Ising model on the NbO net, with J₁, J₃, J₄ and h

The infinite NbO net consists of the integer points (x, y, z) with one or two odd coordinates, with metric R² = x² + y² + z². Each site has a spin σ = ±1, and H = Σ J σᵢσⱼ − Σ h σᵢ, counting each pair once, with couplings labelled by symmetry class.

class | R² | example | pairs per site
1 | 1 | (1,0,0) to (1,1,0) | 2
3 | 3 | (1,1,0) to (0,0,1) | 4
4 | 4 | (0,1,0) to (2,1,0), a site at its midpoint | 2

Bound the ground-state energy per site, E₀, for (J₁, J₃, J₄, h) = (3, 1, 1, 22), (20, −1, 5, 24) and (−10, 3, 6, 1).

With spatial averages M = ⟨σ⟩ and C = ⟨σᵢσⱼ⟩, the energy per site is E = 2J₁C₁ + 4J₃C₃ + 2J₄C₄ − hM. An inequality that holds in every state of a small cluster can be averaged over all the cluster's symmetry images. That makes it a linear constraint on these moments in any configuration, periodic or not. Below, a, b, c, … are the values on a cluster's sites, in order, and brackets give the classes of their pairs. Each step adds a constraint that the last optimum violates, and minimizes E again. The steps were picked from a wider search, with the final certificate known.

For (3, 1, 1, 22), E = −22M + 6C₁ + 4C₃ + 2C₄. Term by term, E ≥ −34 at the moments (M, C₁, C₃, C₄) = (1, −1, −1, −1).
On the pair a (1,0,0), b (1,1,0) [in class 1], L₁ = ⟨(1−a)(1−b)⟩ = 1 − 2M + C₁ ≥ 0. It was −2 at the last optimum; now linear programming gives E ≥ −22 at (1, 1, −1, −1).
On (1,1,0), (0,0,1) [in class 3], L₂ = ⟨(1−a)(1−b)⟩ = 1 − 2M + C₃ ≥ 0. It was −2; now E ≥ −14 at (1, 1, 1, −1).
On (0,1,0), (2,1,0) [in class 4], L₃ = ⟨(1−a)(1−b)⟩ = 1 − 2M + C₄ ≥ 0. It was −2; now E ≥ −12 at (0, −1, −1, −1).
On the triangle a (0,1,0), b (2,1,0), c (1,0,1) [ac, bc in class 3; ab in 4], ⟨(a+b+c)²⟩ = 3 + 4C₃ + 2C₄ ≥ 1, as the sum is odd, so L₄ = 1 + 2C₃ + C₄ ≥ 0. It was −2; now E ≥ −34/3 at (1/3, −1/3, −1/3, −1/3).
On the tetrahedron a (1,−1,0), b (1,1,0), c (0,0,1), d (2,0,1) [ac, ad, bc, bd in 3; ab, cd in 4], ⟨(a+b+c+d−1)²⟩ = 5 − 8M + 8C₃ + 4C₄ ≥ 1, so L₅ = 1 − 2M + 2C₃ + C₄ ≥ 0. It was −2/3; now E ≥ −11 at (1/2, 0, 0, 0).
The certificate is E + 11 = 6L₁ + 3L₂ + (3/2)L₃ + (1/2)L₅, in which no term is negative. From above, a search of periodic cells suggests σ = −1 only where x + y − z ≡ 0 mod 4 (12-site cell). Per cell 12 of 24, 24 of 48 and 12 of 24 pairs are antiparallel, which matches the optimum, so E₀ = −11.
Relative to the ordering energy (a uniformly random configuration’s energy minus this one’s), 11, the gap went 209%, 100%, 27%, 9.1%, 3.0%, 0, and dropping one constraint reopens it to 100% (L₁), 27% (L₂), 27% (L₃) or 3.0% (L₅). For general couplings the multipliers are 2J₁ on L₁, (h − 4J₁ − 4J₄)/2 on L₂, (4J₄ + h − 4J₁ − 8J₃)/4 on L₃ and (4J₁ + 8J₃ + 4J₄ − h)/4 on L₅. Varying h alone, the proof holds for 16 ≤ h ≤ 24. Below 16 the structure is beaten by σ = −1 only where x + y + z ≡ 0 mod 2 (6-site cell), with moments (0, −1, −1, 1). Above 24 it is beaten by σ = +1 everywhere, with moments (1, 1, 1, 1).

For (20, −1, 5, 24), E = −24M + 40C₁ − 4C₃ + 10C₄. With L₁ to L₅, E ≥ −54 at (0, −1, 1, −1).
On (0,1,0), (1,1,0), (2,1,0) [ab, bc in 1; ac in 4], (a+b+c)² ≥ 1 gives L₆ = 1 + 2C₁ + C₄ ≥ 0. It was −2; now E ≥ −34 at (0, −1, 1, 1).
On the tetrahedron a (1,0,1), b (0,1,0), c (1,1,0), d (1,0,0) [bc, cd, da in 1; ab in 3], one of a = b, b ≠ c, c ≠ d, d ≠ a must fail. Their failure rates obey (1 − C₃)/2 + 3(1 + C₁)/2 ≥ 1, or L₇ = 2 + 3C₁ − C₃ ≥ 0. It was −2; now E ≥ −86/3 at (1/3, −1/3, 1, −1/3).
On the sites of L₄, (a+b−c)² ≥ 1 gives L₈ = 1 − 2C₃ + C₄ ≥ 0. It was −4/3; now E ≥ −28 at (1/4, −1/2, 1/2, 0).
On a (1,0,0), b (0,1,0), c (1,1,0), d (2,1,0), e (1,0,1) [ac, ae, bc, cd in 1; ab, ad, ce in a further class 2, with R² = 2; be, de in 3; bd in 4], ⟨(a+b+2c+d−e−1)²⟩ = 9 − 8M + 10C₁ − 4C₃ + 2C₄ ≥ 1, so L₉ = 4 − 4M + 5C₁ − 2C₃ + C₄ ≥ 0. It was −1/2; now E ≥ −138/5 at (1/5, −3/5, 1/5, 1/5).
On a (0,0,−1), b (−1,−1,0), c (0,−1,0), d (1,−1,0), e (−1,0,0), f (1,0,0), g (−1,1,0), k (0,1,0), l (1,1,0), m (0,0,1), add these lines, whose means follow the arrows:
  4(a + m) − 4(b + c + d + e + f + g + k + l) → −24M
  12(bc + be + cd + df + eg + fl + gk + kl) → 96C₁
  −4(ab + ad + ag + al + bm + dm + gm + lm) → −32C₃
  3(bd + bg + dl + gl) → 12C₄
  8(ce + cf + ek + fk) − 4(ac + ae + af + ak + cm + em + fm + km) → 0, in class 2
  4am − 2(ck + ef) → 0, in a further class 4′, with R² = 4
Over 2¹⁰ states the least sum is −60, so L₁₀ = 15 − 6M + 24C₁ − 8C₃ + 3C₄ ≥ 0. It was −8/5; now E ≥ −242/9 at (1/9, −7/9, −1/3, 5/9).
The certificate is E + 242/9 = (32/3)L₁ + (26/3)L₆ + (4/9)L₇ + (4/9)L₁₀. Take σ = −1 only where 3x + 3y + 2z ≡ 0, 1, 2 mod 6 (9-site cell). Per cell 16 of 18, 24 of 36 and 4 of 18 pairs are antiparallel, which matches the optimum, so E₀ = −242/9.
Relative to the ordering energy, 242/9, the gap went 101%, 26%, 6.6%, 4.1%, 2.6%, 0, and dropping one constraint reopens it to 16% (L₁), 15% (L₆), 0.41% (L₇) or 2.6% (L₁₀). The simpler choice of σ = −1 only where x + y + z ≡ 0 mod 2 (6-site cell) has moments (0, −1, −1, 1), so the certificate's nonzero term is L₁₀ = 2, and it lies (4/9)·2 = 8/9 above the lower bound.

For (−10, 3, 6, 1), E = −M − 20C₁ + 12C₃ + 12C₄. With L₁ to L₁₀, E ≥ −32 at (0, 1, 0, −1).
On the sites of L₆, (a−b+c)² ≥ 1 gives L₁₁ = 1 − 2C₁ + C₄ ≥ 0. It was −2; now E ≥ −20 at (0, 1, −1, 1).
On a (1,0,−1), b (1,0,0), c (0,1,0), d (1,1,0), e (2,1,0), f (1,2,0), g (1,0,1), add:
  −(bd + cd + de + df) − 2(ab + bg) → −8C₁
  2(ac + ae + cg + eg) → 8C₃
  3ce + 2ag + bf → 6C₄
  cf + ef − (bc + be) → 0, in class 2
Over 2⁷ states the least sum is −6, so L₁₂ = 3 − 4C₁ + 4C₃ + 3C₄ ≥ 0. It was −2; now E ≥ −57/4 at (1/4, 1, −1/2, 1).
On a (1,0,0), b (0,1,0), c (1,1,0), d (2,1,0), e (1,2,0), f (0,0,1), g (1,0,1), k (2,0,1), l (0,1,1), m (2,1,1), o (0,2,1), p (1,2,1), r (2,2,1), s (1,0,2), t (0,1,2), u (1,1,2), v (2,1,2), w (1,2,2), add:
  −5(ac + ag + bc + bl + cd + ce + dm + ep + fg + fl + gk + gs + km + lo + lt + mr + mv + op + pr + pw + su + tu + uv + uw) → −120C₁
  3(al + am + bg + bp + cf + ck + co + cr + dg + dp + el + em + fu + gt + gv + ku + ls + lw + ms + mw + ou + pt + pv + ru) → 72C₃
  4(ae + as + bd + bt + dv + ew + fk + fo + kr + or + sw + tv) → 48C₄
  ab + ad + af + ak + be + bf + bo + de + dk + dr + eo + er + fs + ft + ks + kv + ot + ow + rv + rw + st + sv + tw + vw − 2(cg + cl + cm + cp + gl + gm + gu + lp + lu + mp + mu + pu) → 0, in class 2
Over 2¹⁸ states the least sum is −72, so L₁₃ = 3 − 5C₁ + 3C₃ + 2C₄ ≥ 0. It was −3/2; now E ≥ −13 at (1/5, 2/5, −1/5, −1/5).
On a cluster of 16 sites, optimized weights (not listed), checked on all 2¹⁶ states, give L₁₄ = 43 − 24M − 63C₁ + 44C₃ + 36C₄ ≥ 0. It was −3; now E ≥ −103/8 at (3/40, 2/5, −1/5, −1/5).
The certificate is E + 103/8 = (145/48)L₁₁ + (101/48)L₁₂ + (7/12)L₁₃ + (1/24)L₁₄. Take σ = −1 only at (1,0,0), (0,1,0), (1,1,0), (3,2,0), (3,3,0), (0,0,1), (1,0,1), (2,0,1), (3,0,1), (0,1,1), (2,1,1), (0,2,1), (3,2,1), (0,3,1), (0,3,2), (0,2,3), (1,2,3), (0,3,3), with periods (2,0,2), (0,4,0), (−2,0,4) (36-site cell). Per cell 24 of 72, 84 of 144 and 48 of 72 pairs are antiparallel, and the moments are (0, 1/3, −1/6, −1/3), so −103/8 ≤ E₀ ≤ −38/3. The gap, (7/12)·(1/6) + (1/24)·(8/3) = 5/24, comes from L₁₃ = 1/6 and L₁₄ = 8/3. The search did not close it.
Relative to the ordering energy, 38/3, the gap went 153%, 58%, 13%, 2.6%, 1.6%, and dropping one constraint widens it to 15% (L₁₁), 10% (L₁₂), 8.6% (L₁₃) or 2.6% (L₁₄). The simpler choice of σ = −1 only at (1,0,0), (0,1,0), (1,1,0), (0,0,1), (1,0,1), (0,1,3), with periods (2,2,0), (2,0,2), (0,2,2) (12-site cell) has moments (0, 0, 0, −1), so the certificate's nonzero terms are L₁₃ = 1 and L₁₄ = 7, and it lies (7/12)·1 + (1/24)·7 = 7/8 above the lower bound.

The searches whose results were kept took 4 s.